Three different atoms in a one-dimensional trap

Atoms A, B and C of masses 4, 1 and 1 move on a continuous line, each in a harmonic trap with ħ = ω = 1. Pairs repel by gδ(x − x′), with g(AB) = 1, g(AC) = 5 and g(BC) = 10. E is the third level of even parity of the internal motion, without the centre of mass's ½.

Bounds are rounded outwards (lower ones down, upper ones up). Gaps come from the printed numbers.

In mass-scaled coordinates this is a plane oscillator, where a pair of reduced mass μ makes a δ line of strength γ = g√μ: 1√(4/5) = 0.89443 for AB, 5√(4/5) = 4.4721 for AC and 10√(1/2) = 7.0711 for BC. Each ordering fills a wedge of angle φ, with cos²φ = (4/5) × (4/5)/4² = 1/25 (78.463°) for BAC, cos²φ = (4/5) × (1/2)/1² = 2/5 (50.768°) for ABC and cos²φ = (4/5) × (1/2)/1² = 2/5 (50.768°) for ACB. Free levels are 1, 3, 3, 3, 5, 5, 5, 5, …, and hard cores on all three pairs give 1 + 180°/50.768° in ACB, so 3 ≤ E ≤ 4.546.

In the free states with (2, 0), (1, 1) and (0, 2) quanta along and across AB, √π V = 0.89443 × [[1, 0, 0], [0, 0, 0], [0, 0, 1/2]] + 4.4721 × [[0.4624, −0.1219, 0.0576], [−0.1219, 0.1152, 0.2605], [0.0576, 0.2605, 0.9224]] + 7.0711 × [[17/50, −0.0693, 9/25], [−0.0693, 18/25, −0.2771], [9/25, −0.2771, 11/25]] ≈ [[5.367, −1.035, 2.803], [−1.035, 5.606, −0.794], [2.803, −0.794, 7.684]], with eigenvalues 3.403, 5.339 and 9.915, so first order estimates 3 + 5.339/√π = 6.012, beyond even the hard-core value.

Weinstein weakens each line by letting it act on only n Hermite modes. With G their free resolvent, each negative eigenvalue of 1/γ + G(ε) is a level lifted above ε. Take ε = 3.34 and the mode exp(−x²/2), which leaves 2.84 for the motion across. On one line G = Γ(−1.17)/2Γ(−0.67) = −0.70436. Between lines √π G = Σⱼ C(2j, j) 4⁻ʲ cos²ʲφ/(2j + 1 − ε):
AB and AC: −1/2.34 − (1/50)/0.34 + (3/5000)/1.66 + 2.00×10⁻⁵/3.66 + 7.00×10⁻⁷/5.66 + …, so the whole series gives G = −0.27409
AB and BC: −1/2.34 − (1/5)/0.34 + (3/50)/1.66 + (1/50)/3.66 + (7/1000)/5.66 + …, so G = −0.54855
AC and BC: −1/2.34 − (1/5)/0.34 + (3/50)/1.66 + (1/50)/3.66 + (7/1000)/5.66 + …, so G = −0.54855.
On AB, AC and BC, 1/γ + G = [[1.11803 − 0.70436, −0.27409, −0.54855], [−0.27409, 0.22361 − 0.70436, −0.54855], [−0.54855, −0.54855, 0.14142 − 0.70436]], with eigenvalues −1.28, −0.011 and 0.661. Of four free levels under 3.34, two can stay, so E ≥ 3.34. At 3.39, [[0.530, −0.265, −0.500], [−0.265, −0.364, −0.500], [−0.500, −0.500, −0.446]] lifts one of four, too few.

Rayleigh–Ritz with polynomials in each wedge's polar coordinates gives upper bounds. Gaps are relative to the shift from 3, about 1.12.
n | trial functions | lower | upper | gap | time
1 | hard cores | 3.34 | 4.55 | 108% | 0.11 s
2 | 19 | 4.11 | 4.24 | 12% | 0.12 s
4 | 61 | 4.12081 | 4.12107 | 0.023% | 0.14 s
8 | 127 | 4.120977 | 4.121040 | 0.0056% | 0.20 s
16 | 271 | 4.121018 | 4.121040 | 0.0020% | 0.37 s
32 | 433 | 4.1210321 | 4.1210391 | 0.00063% | 0.82 s
So 4.1210321 ≤ E ≤ 4.1210391. Eight modes give 4.086 without AB (whose trial ⟨V⟩ is 0.020), 3.857 without AC (whose trial ⟨V⟩ is 0.227) and 3.943 without BC (whose trial ⟨V⟩ is 0.140).

The same methods enclose the other low levels of this symmetry.
level | free | bounds (lower at n = 8) | all cores hard
lowest | 1 | [2.6263, 2.6275] | 1 + 180°/78.463° ≈ 3.294 in BAC
second | 3 | [3.810962, 3.810993] | 1 + 180°/50.768° ≈ 4.546 in ABC
fourth | 3 | [4.5481, 4.5517] | 3 + 180°/78.463° ≈ 5.294 in BAC
fifth | 5 | [5.162126, 5.162129] | 1 + 360°/78.463° ≈ 5.588 in BAC
sixth | 5 | [5.772310, 5.772393] | 3 + 180°/50.768° ≈ 6.546 in ABC

Scaling all couplings:
g(AB), g(AC), g(BC) | lower at n = 16 | upper
0.1, 0.5, 1 | 3.2447853 | 3.2447888
0.5, 2.5, 5 | 3.807203 | 3.807256
2, 10, 20 | 4.3288987 | 4.3289011
10, 50, 100 | 4.5037187 | 4.5037193